Temple and Schur bounds for Cr₄ as a cubane

All 4 sites are Cr³⁺ (s = 3/2). H = Σ J Sᵢ·Sⱼ over 6 bonds (model values, cm⁻¹):
J = 20 on 1–2, 1–4, 3–4
J = 15 on 2–3
J = 8 on 2–4
J = 6 on 1–3
Bound E(S), the lowest energy of total spin S, and find the ground state's spin.

Bounds are rounded outwards (lower ones down, upper ones up), and the squared elements w and the terms of Schur's sum are rounded up. Errors and differences come from the printed numbers.

With S(…) summing spins, H is H₀ = 6 S₁·S₃ + 8 S₂·S₄ + 20 S(1,3)·S(2,4) plus V = −5 S₂·S₃. If S(1,3) and S(2,4) have spins a and b, H₀ has Kambe's levels ε = −7 a(a+1) − 6 b(b+1) + 10 S(S+1) − 52.5. Also −5 S₂·S₃ ≥ −5×(3/2)×(3/2) = −11.25.

By Weyl, a sector's nth level is at least its nth ε − 11.25; ρ is this bound for n = 2. Its first Kambe state has ⟨H⟩ = η ≥ E, where each bond of V adds J × projection factors × the dot product of the groups it joins. V's squared elements w to other states follow from 6j symbols, and only nonzero ones are listed. Temple gives E ≥ η − Σw/(ρ − η) if η < ρ. The Schur complement gives E ≥ L if L < ρ and Σ w/(ε − 11.25 − L) ≤ η − L.

S = 0, 4 multiplets: (a, b) = (3, 3) at ε = −208.5, (2, 2) at −130.5, (1, 1) at −78.5, (0, 0) at −52.5.
  η = −208.5 − 5×(1/2)×(1/2)×(−12) = −193.5, and ρ = −141.75.
  To (2, 2) at −130.5: w = 5²×63/80 < 19.69
  Temple: E ≥ −193.5 − 19.69/51.75 ≥ −193.881.
  Schur: L = −193.878 works, as 19.69/52.128 ≤ 0.3778 ≤ 0.378.

S = 1, 9 multiplets: (a, b) = (3, 3) at ε = −188.5, (3, 2) at −152.5, (2, 3) at −146.5, (2, 2) at −110.5, …
  η = −188.5 − 5×(1/2)×(1/2)×(−11) = −174.75, and ρ = −163.75.
  To (3, 2) at −152.5: w = 5²×1/4 = 6.25
  To (2, 3) at −146.5: w = 5²×1/4 = 6.25
  To (2, 2) at −110.5: w = 5²×7/10 = 17.5
  Temple: E ≥ −174.75 − 30/11 ≥ −177.478.
  Schur: L = −175.93 works, as 6.25/12.18 + 6.25/18.18 + 17.5/54.18 ≤ 0.5132 + 0.3438 + 0.323 = 1.18 ≤ 1.18.

Diagonalization certifies −193.78019 ≤ E(0) ≤ −193.78018. Errors from that upper end, relative to η − E ≈ −193.5 + 193.78018 = 0.28018, with Schur and Ritz keeping the lowest Kambe states exactly:
  Weyl: ≥ −219.75 (9269%)
  Temple: ≥ −193.881 (36%)
  1 state: ≥ −193.878 (35%), ≤ −193.5 (100%)
  2 states: ≥ −193.78044 (0.093%), ≤ −193.7781 (0.74%)
  3 states: ≥ −193.78019 (<0.01%), ≤ −193.78016 (<0.01%)
Second-order perturbation theory, −193.5 − 19.69/78 ≈ −193.752, is too high by 10% of η − E.

For other spins Weyl gives E(2) ≥ −159.75 from (3, 3), E(3) ≥ −99.75 from (3, 3), E(4) ≥ −19.75 from (3, 3), and no less for the rest. So S = 0 is lowest, by between −175.93 + 193.78018 = 17.85018 and −174.75 + 193.78019 = 19.03019 cm⁻¹.